Effective mass along ∇y from the ground state's density, in an orthorhombic lattice with space group Pnn2

In the infinite continuum, H = −∇² + (∇²√ρ)/√ρ has ground state √ρ, where

ρ = 1 − 0.35 C₁ + 0.5 C₂ + 0.15 C₃ + 0.25 C₄
C₁ = cos x cos y
C₂ = cos x cos z
C₃ = cos x sin z
C₄ = sin x sin y cos z

The coordinates are the phases of the reciprocal basis vectors, in which ∇² = ∂x² + 1.5∂y² + 2∂z². For small k along ∇y the lowest band is φ|k|². Bound φ = m/m*, which is also a mean-field condensate's superfluid fraction at this density.

Bounds are rounded outwards (lower ones down, upper ones up). Percentages come from the printed numbers.

For periodic u, the state √ρ exp(iκ(y + u)) has energy κ²J, where J = ⟨ρ|∇(y + u)|²⟩ is a mean over the cell. The best u is exact to order κ², so φ = min J/1.5. Subdividing the cell proves 0.12 ≤ ρ ≤ 1.88, so φ ≥ 0.12. By Cauchy–Schwarz, any conserved current also gives a lower bound. A uniform one gives φ ≥ 1/⟨1/ρ⟩ ≥ 0.85, and straight streamlines (Leggett) the mean of each line's harmonic mean, φ ≥ 0.95. At fixed y, ρ averages to 1, so no u(y) improves on φ ≤ 1.

Any u has a residual r = ∇·ρ∇(y + u), and correcting it would lower J by exactly ⟨r (−∇·ρ∇)⁻¹ r⟩. Replacing ρ there by its extremes puts the minimum between J − R/0.12 and J − R/1.88, where R = ⟨r (−∇²)⁻¹ r⟩. These 15 waves are needed, with −∇²f = tf:

wave | t | mean square
f₁ = cos x sin y | 2.5 | 1/4
f₂ = sin x cos y cos z | 4.5 | 1/8
f₃ = sin y sin z | 3.5 | 1/4
f₄ = sin y cos z | 3.5 | 1/4
f₅ = sin 2x cos y | 5.5 | 1/4
f₆ = sin 2x cos z | 6 | 1/4
f₇ = sin 2y | 6 | 1/2
f₈ = cos 2x sin y sin z | 7.5 | 1/8
f₉ = cos 2x sin y cos z | 7.5 | 1/8
f₁₀ = cos 2x sin 2y | 10 | 1/4
f₁₁ = sin 2x cos 2y cos z | 12 | 1/8
f₁₂ = sin 2x cos y sin 2z | 13.5 | 1/8
f₁₃ = sin 2x cos y cos 2z | 13.5 | 1/8
f₁₄ = sin 2y cos 2z | 14 | 1/4
f₁₅ = cos 2x sin 2y cos 2z | 18 | 1/8

∇y·∇C₁ = −1.5 f₁, ∇y·∇C₂ = 0, ∇y·∇C₃ = 0 and ∇y·∇C₄ = 1.5 f₂. So u = 0 has r = 0.525 f₁ + 0.375 f₂ and R = 0.525²×(1/4)/2.5 + 0.375²×(1/8)/4.5 ≈ 0.03147, giving 0.825 ≤ φ ≤ 0.989, which gains nothing from below. Next vary u in f₁ and f₂.

−∇·(C₁∇f₁) = (3/4) f₇ + (5/4) f₁₀
−∇·(C₂∇f₁) = (3/4) f₄ + (7/4) f₉
−∇·(C₃∇f₁) = (3/4) f₃ + (7/4) f₈
−∇·(C₄∇f₁) = (1/2) f₆ − (5/4) f₁₁
−∇·(C₁∇f₂) = f₆ + (7/4) f₁₁
−∇·(C₂∇f₂) = (7/8) f₅ + (15/8) f₁₃
−∇·(C₃∇f₂) = (15/8) f₁₂
−∇·(C₄∇f₂) = (3/8) f₇ − (5/8) f₁₀ + (7/8) f₁₄ − (9/8) f₁₅

With coefficients c₁ and c₂, J = 1.5 − 0.2625 c₁ − 0.09375 c₂ + 0.625 c₁² + 0.5625 c₂². Near its minimum, u = 0.21 f₁ + 0.08 f₂ has J ≈ 1.46854 and
r = 0.015 f₂ − 0.023625 f₃ − 0.07875 f₄ − 0.035 f₅ + 0.00175 f₆ + 0.047625 f₇ − 0.055125 f₈ − 0.18375 f₉ + 0.104375 f₁₀ + 0.114625 f₁₁ − 0.0225 f₁₂ − 0.075 f₁₃ − 0.0175 f₁₄ + 0.0225 f₁₅.
Then R ≈ 0.00182 (its largest parts being 31% from f₉, 24% from f₄ and 15% from f₁₀), so 0.9689 ≤ φ ≤ 0.9784. The best u has the symmetry of ∇y·∇ρ, and all such waves up to a cutoff give:

symmetrized waves in u | J/1.5 ≤ | φ ≥ | φ ≤ | width/(1 − φ) | time
6 with t ≤ 4.5 | 0.9787 | 0.9708 | 0.9782 | 33% | 1 ms
18 with t ≤ 9 | 0.9781 | 0.9743 | 0.9779 | 16% | 1 ms
42 with t ≤ 17 | 0.97753 | 0.97708 | 0.97751 | 1.9% | 2 ms
96 with t ≤ 30 | 0.977458 | 0.977383 | 0.977453 | 0.31% | 2 ms
212 with t ≤ 50 | 0.9774433 | 0.9774340 | 0.9774427 | 0.039% | 5 ms
468 with t ≤ 84.5 | 0.97744122 | 0.97744041 | 0.97744117 | 0.0034% | 17 ms

So 1.02307947 ≤ m*/m ≤ 1.02308028. Second order in ρ − 1 gives 1 − 0.03147/1.5, which is provably too high, by about 7.0% of 1 − φ. Along ∇x, φ lies in [0.9601, 0.9602], so that direction is heavier. Along ∇z, φ lies in [0.9469, 0.9470], so that direction is heavier.

Changing the modulation gives:

ρ | second order | certified φ
1 − 0.175 C₁ + 0.25 C₂ + 0.075 C₃ + 0.125 C₄ | 0.9948 | [0.9946, 0.9947]
1 + 0.5 C₂ + 0.15 C₃ + 0.25 C₄ | 0.9974 | [0.9972, 0.9973]
1 − 0.35 C₁ + 0.15 C₃ + 0.25 C₄ | 0.9790 | [0.9785, 0.9786]
1 − 0.35 C₁ + 0.5 C₂ + 0.25 C₄ | 0.9790 | [0.9775, 0.9776]
1 − 0.35 C₁ + 0.5 C₂ + 0.15 C₃ | 0.9816 | [0.9802, 0.9803]